Delsarte–Yudin and Cohn–Woo three-point bounds for 18 particles on the sphere S² with the softened repulsion 1/(r² + 0.8)²

N = 18 classical particles lie on the unit sphere in ℝ³, and r is the chord between two. The energy E sums 1/(r² + 0.8)² over all 153 pairs, and E₀ is its minimum.

Bounds are rounded outwards (lower ones down, upper ones up). The percentages that pairs and triples leave or close come from the printed bounds.

With t = x·y = 1 − r²/2, a pair has f(t) = 1/(2.8 − 2t)². The zonal polynomials of S² are P₁ = t, P₂ = (3t² − 1)/2, P₃ = (5t³ − 3t)/2, P₄ = (35t⁴ − 30t² + 3)/8, P₅ = (63t⁵ − 70t³ + 15t)/8, P₆ = (231t⁶ − 315t⁴ + 105t² − 5)/16, … By the addition theorem, each structure factor S_k = 1 + (1/9) Σ_pairs P_k(t) is a sum of squares. For h = Σ c_k P_k,
E = 162 c₀ − 9 h(1) + Σ_pairs (f − h) + 9 Σ_(k≥1) c_k S_k,
so E₀ ≥ 162 c₀ − 9 h(1) if h ≤ f and c₁, c₂, … ≥ 0.

Where should h touch f? The uniform moments are ⟨t^j⟩ = 0, 1/3, 0, 1/5, 0, 1/7, 0, … If S₁ to S_m vanished, a particle's 17 partners would have Σ t^j = 18⟨t^j⟩ − 1 = −1, 5, −1, 13/5, −1, 11/7, −1, … up to j = m. Rule m, the Gauss or Radau quadrature for these sums, puts w partners at each root t of a polynomial. As f's derivatives are nonnegative, its Hermite interpolant there is an h ≤ f. Each has c_k ≥ 0, and proves E₀ ≥ 9 Σ w f. The last column is the rule's own 1 + Σ w P_(m+1)(t), which no real configuration can make negative. All entries are calculated from the unrounded t and w.
m | polynomial | t (w) | f(t) | lower bound | S_(m+1)
1 | 17t + 1 | −1/17 (17) | 0.1175 | 17.9 | −7.4
2 | (t + 1)(4t − 1) | −1 (4.2), 1/4 (12.8) | 0.04340, 0.1890 | 23.41 | −7.5
3 | 7t² + t − 2 | −0.611 (8.3), 0.468 (8.7) | 0.06184, 0.2877 | 27.14 | −4.5
4 | (t + 1)(5t² − t − 1) | −1 (1.8), −0.358 (8.39), 0.558 (6.81) | 0.04340, 0.08087, 0.3528 | 28.446 | −3.8
5 | 15t³ + 5t² − 7t − 1 | −0.809 (4.26), −0.135 (7.15), 0.610 (5.59) | 0.05125, 0.1061, 0.4009 | 28.962 | −1.3
6 | (t + 1)(35t³ + 5t² − 15t − 1) | −1 (0.75), −0.698 (4.46), −0.066 (6.48), 0.621 (5.3) | 0.04340, 0.05679, 0.1163, 0.4121 | 29.0319 | 2.1
At m = 7, 35t⁴ + 70t³ − 30t − 3 has a root outside (−1, 1). Rule 6 has S₈ = 6.0, S₉ = −1.8, S₁₀ = −0.20, S₁₁ = 0.53, S₁₂ = 0.90. Imposing S_k ≥ 0 up to k = 22 gives 29.0467.

For an explicit h of degree 5, round the nodes to −0.8, −0.8, −0.1, −0.1, 0.6, 0.6 (doubled where h is tangent). Calculated unrounded and shown to 5 decimals, f's divided differences are
order 0: 0.05165, 0.05165, 0.11111, 0.11111, 0.39063, 0.39063
order 1: 0.04696, 0.08494, 0.14815, 0.39931, 0.97656
order 2: 0.05426, 0.0903, 0.3588, 0.82465
order 3: 0.05148, 0.19179, 0.66551
order 4: 0.10022, 0.33837
order 5: 0.17011
h = 0.05165 + 0.04696(t + 0.8) + 0.05426(t + 0.8)² + 0.05148(t + 0.8)²(t + 0.1) + 0.10022(t + 0.8)²(t + 0.1)² + 0.17011(t + 0.8)²(t + 0.1)²(t − 0.6)
= 0.12723 + 0.17578t + 0.16448t² + 0.21316t³ + 0.30435t⁴ + 0.17011t⁵
= 0.24293 + 0.37658 P₁ + 0.28357 P₂ + 0.16087 P₃ + 0.06957 P₄ + 0.0216 P₅.
Here f − h = (t + 0.8)²(t + 0.1)²(t − 0.6)² f⁽⁶⁾(ξ)/720 ≥ 0, h(1) = 1.1551 and E₀ ≥ 28.95.

Could real particles follow rule 6? Call its shells A, B, C, D. The polynomials ℓ_a = Σ ℓ_ak P_k that are 1 on shell a and 0 on the others are −0.0417 − 0.375 P₁ − 0.2083 P₂ − 0.875 P₃, 0.4262 + 0.0151 P₁ + 1.1775 P₂ + 1.5886 P₃, 0.184 − 0.5997 P₁ − 1.7695 P₂ − 0.9858 P₃, 0.4315 + 0.9596 P₁ + 0.8003 P₂ + 0.2722 P₃. Sums of their products would be uniform averages, so a pair in shell c, at t, would carry 18 Σ ℓ_ak ℓ_bk P_k(t)/n_k − ℓ_a(1)δ_bc − ℓ_b(1)δ_ac triangles with the other sides a and b, where n_k = 1, 3, 5, 7 counts harmonics. The table uses the unrounded t and ℓ, and takes each triangle on one of its sides.
ab on c | Gram determinant | count
AA on A | −4 | 0.375
AB on A | −2.884 | −0.802
AC on A | −1.136 | 0.793
AD on A | −0.144 | −0.616
BB on A | −1.95 | 1.771
BC on A | −0.584 | −2.008
BD on A | −0.006 | 5.504
CC on A | −0.017 | 7.225
CD on A | −0.308 | 0.473
DD on A | −1.543 | −0.058
BB on B | −1.143 | −0.717
BC on B | −0.043 | 2.096
BD on B | 0.245 | 1.788
CC on B | 0.498 | 2.199
CD on B | 0.18 | 2.526
DD on B | −0.798 | 0.064
CC on C | 0.986 | 1.492
CD on C | 0.611 | 1.641
DD on C | 0.173 | 1.868
DD on D | 0.322 | 1.974
The count is negative for AB on A, AD on A, BC on A, DD on A and BB on B. The count is positive, although a negative determinant forbids the triangle, for AA on A, AC on A, BB on A, BD on A, CC on A, CD on A, BC on B and DD on B.

For three distinct particles x, y, z let u = x·y, v = x·z, p = y·z − uv and q = (1 − u²)(1 − v²). The zonal polynomials of the azimuths about x become Q₀ = 1, Q₁ = p, Q₂ = 2p² − q, Q₃ = 4p³ − 3pq, Q₄ = 8p⁴ − 8p²q + q², Q₅ = 16p⁵ − 20p³q + 5pq², … Averaged over triples, M_k[i, j] = 16⟨u^i v^j Q_k⟩ + ⟨u^(i+j) (1 − u²)^k⟩ is positive semidefinite, by the same addition theorem, and the Gram determinant requires q ≥ p². A semidefinite program adds this up to total degree D, and interval arithmetic verifies its bound.
D | moments | nearest shells t (w) with w > 0.06, uncertified | lower bound | seconds
12 | 101 | …, −0.33 (0.1), −0.21 (3.4), 0.04 (3.5), 0.62 (5), 0.68 (0.2) | 29.0486 | 0.8
14 | 146 | …, −0.23 (3), 0.01 (3.8), 0.44 (0.4), 0.62 (4.4), 0.69 (0.5) | 29.0624 | 2.0
16 | 203 | …, −0.2 (3.4), 0.05 (3.2), 0.52 (1.1), 0.63 (4), 0.71 (0.3) | 29.0720 | 12

The best of 1000 numerical descents has, numerically, the point group D4d, 3 kinds of site (8 + 8 + 2) and the Delaunay coordinations 4 (×2), 5 (×8), 6 (×8), with t from −1 to 0.676. Its verified energy gives 29.0720 ≤ E₀ ≤ 29.0929. Random positions average 39.84, so the correlation energy (the amount that the upper bound saves) is 10.75. Pairs alone leave 0.43% of the correlation energy. Triples close 4.1% of that at D = 12, 34.0% at D = 14 and 54.8% at D = 16, leaving 0.19%.

At D = 14 the gain over pairs (uncertified) falls to 93% without q ≥ p², 93% without M₀, under 1% without M₁, 26% without M₂, 26% without M₃, 95% without M₄ and 94% without M₅. These tests don't cover the other constraints. At D = 16, S₁ to S₁₀ are 0, 0.00060, 0, 0.0010, 0, 0.040, 3.2, 3.0, 0.46, 0 in the relaxed optimum (where 0 means under 10⁻⁴) and 0, 7.3×10⁻⁷, 0, 0.0075, 0.0015, 0.069, 3.5, 2.1, 0.55, 0.70 in the trial. On the trial, the certificate's slack comes from penalized triangles (58%), the S_k (19%), M₁ (8%) and smaller terms (15%).